Ten quantum particles joined as a tree with four leaves: bounds from springs

Ten distinguishable particles of mass 1 move in the three-dimensional continuum at zero total momentum. They are bonded along 1–2, 1–3, 2–6, 3–4, 3–5, 6–7, 6–9, 7–8, 9–10, and H = Σpᵢ²/2mᵢ + Σ_bonds v(r), with ħ = 1. Bound the ground-state energy E for v = ln r and v = r⁶.

Bounds are rounded outwards (lower ones down, upper ones up), and the constants in their formulas in the safe direction. Percentages come from the printed numbers.

If the kinetic energy is at least Σap², with each p conjugate to its bond, then E is at least the sum of the lowest levels e(a) of ap² + v. The naive split divides each particle's 1/2m equally among its bonds. Any springs kr²/2 on the bonds give a split that wastes nothing: if their ground state has ⟨r²⟩ = (3/2)D on a bond, then a = kD²/2 and p = Σₗ⟨rₗ·r⟩pₗ/⟨r²⟩ (optimized Hall–Post). In the tables D, a and e are rounded down in turn, and sums count each bond of a row. For k = 1 the normal modes' z = ω² solve (z − 1)(z² − 3z + 1)(z³ − 6z² + 8z − 1)(z³ − 8z² + 18z − 10) = 0, and are 0.139, 0.382, 0.830, 1, 1.75, 2.62, 2.69, 4.11, 4.48, so Σω = ΣD ≈ 11.63.
bonds | naive a | D | a
1–2 | 1/4 + 1/4 = 1/2 | 1.27030 | 0.80683
1–3 | 1/4 + 1/6 = 5/12 | 1.24804 | 0.77880
2–6 | 1/4 + 1/6 = 5/12 | 1.23584 | 0.76365
3–4, 3–5 | 1/6 + 1/2 = 2/3 | 1.32816 | 0.88200
6–7, 6–9 | 1/6 + 1/4 = 5/12 | 1.25324 | 0.78530
7–8, 9–10 | 1/4 + 1/2 = 3/4 | 1.35483 | 0.91778

For v = ln r, scaling gives e(a) ≥ 1.04433 + (ln a)/2. The best springs obey k ∝ 1/D, solved by iteration (0.1 s) and rounded.
bond | naive e | e at k = 1 | tuned k | D | a | e
1–2 | 0.6977 | 0.93700 | 0.96 | 1.29437 | 0.80418 | 0.93536
1–3 | 0.6065 | 0.91932 | 0.98 | 1.26665 | 0.78615 | 0.92402
2–6 | 0.6065 | 0.90950 | 1 | 1.23978 | 0.76852 | 0.91268
3–4 (×2) | 0.8415 | 0.98154 | 0.87 | 1.42082 | 0.87814 | 0.97935
6–7 (×2) | 0.6065 | 0.92348 | 0.97 | 1.27650 | 0.79028 | 0.92664
7–8 (×2) | 0.9004 | 1.00143 | 0.84 | 1.47255 | 0.91072 | 0.99757
Summing over bonds gives E ≥ 6.6075 (naive), 8.57872 (k = 1) and 8.57918 (tuned k). Parabolas α + 0.29 kr²/2 that touch v lie above it, so envelope theory gives Σα + (3/2)Σω ≤ 1.4451 + 16.7194 × √0.29, and E ≤ 10.4488. A Gaussian with variances sD has ⟨H⟩ ≤ 4.1799/s + 4.5 ln s + 4.6204, so E ≤ 8.7884 at s = 0.929. Write it as exp(−ρ²/4s). Any function of this hyperradius ρ sees at most −0.61925∇² + 9 ln ρ − 10.042 in 27 dimensions, the operator that reproduces those terms, so E ≤ 8.7606. On a tree, a product of two-body ground states has no cross terms, so E ≤ 9 e(1) ≤ 9.3991, as e(1) ≤ 1.04434.
Thus 8.57918 ≤ E ≤ 8.7606. Relative to ⟨T⟩ = 4.5, the three splits fall short by 48%, 4.0% and 4.0%, and the envelope misses by 38%. Tuning the springs closes under 1% of the gap left at k = 1.

For v = r⁶, scaling gives e(a) ≥ 4.33859 a^(3/4). The best springs obey k ∝ D², solved by iteration (0.09 s) and rounded.
bond | naive e | e at k = 1 | tuned k | D | a | e
1–2 | 2.579 | 3.6934 | 0.94 | 1.31237 | 0.80948 | 3.7025
1–3 | 2.250 | 3.5968 | 0.92 | 1.29745 | 0.77435 | 3.5813
2–6 | 2.250 | 3.5442 | 0.91 | 1.29311 | 0.76082 | 3.5343
3–4 (×2) | 3.200 | 3.9486 | 0.98 | 1.34312 | 0.88394 | 3.9551
6–7 (×2) | 2.250 | 3.6193 | 0.92 | 1.30394 | 0.78211 | 3.6082
7–8 (×2) | 3.496 | 4.0682 | 1 | 1.35770 | 0.92167 | 4.0811
Summing over bonds gives E ≥ 24.971 (naive), 34.1066 (k = 1) and 34.1069 (tuned k). Parabolas α + 4.98 kr²/2 that touch v lie below it, so envelope theory gives Σα + (3/2)Σω ≥ −12.654 + 17.026 × √4.98, and E ≥ 25.341. A Gaussian with variances sD has ⟨H⟩ ≤ 4.2568/s + 2193.7 s³, so E ≤ 35.591 at s = 0.159. Functions of its hyperradius see at most −0.63064∇² + 0.090377 ρ⁶ in 27 dimensions, so E ≤ 35.288. On a tree, a product of two-body ground states has no cross terms, so E ≤ 9 e(1) ≤ 39.048, as e(1) ≤ 4.3386.
Thus 34.1069 ≤ E ≤ 35.288. Relative to the best upper bound, the three splits fall short by 29%, 3.3% and 3.3%, and the envelope misses by 28%. Tuning the springs closes under 1% of the gap left at k = 1.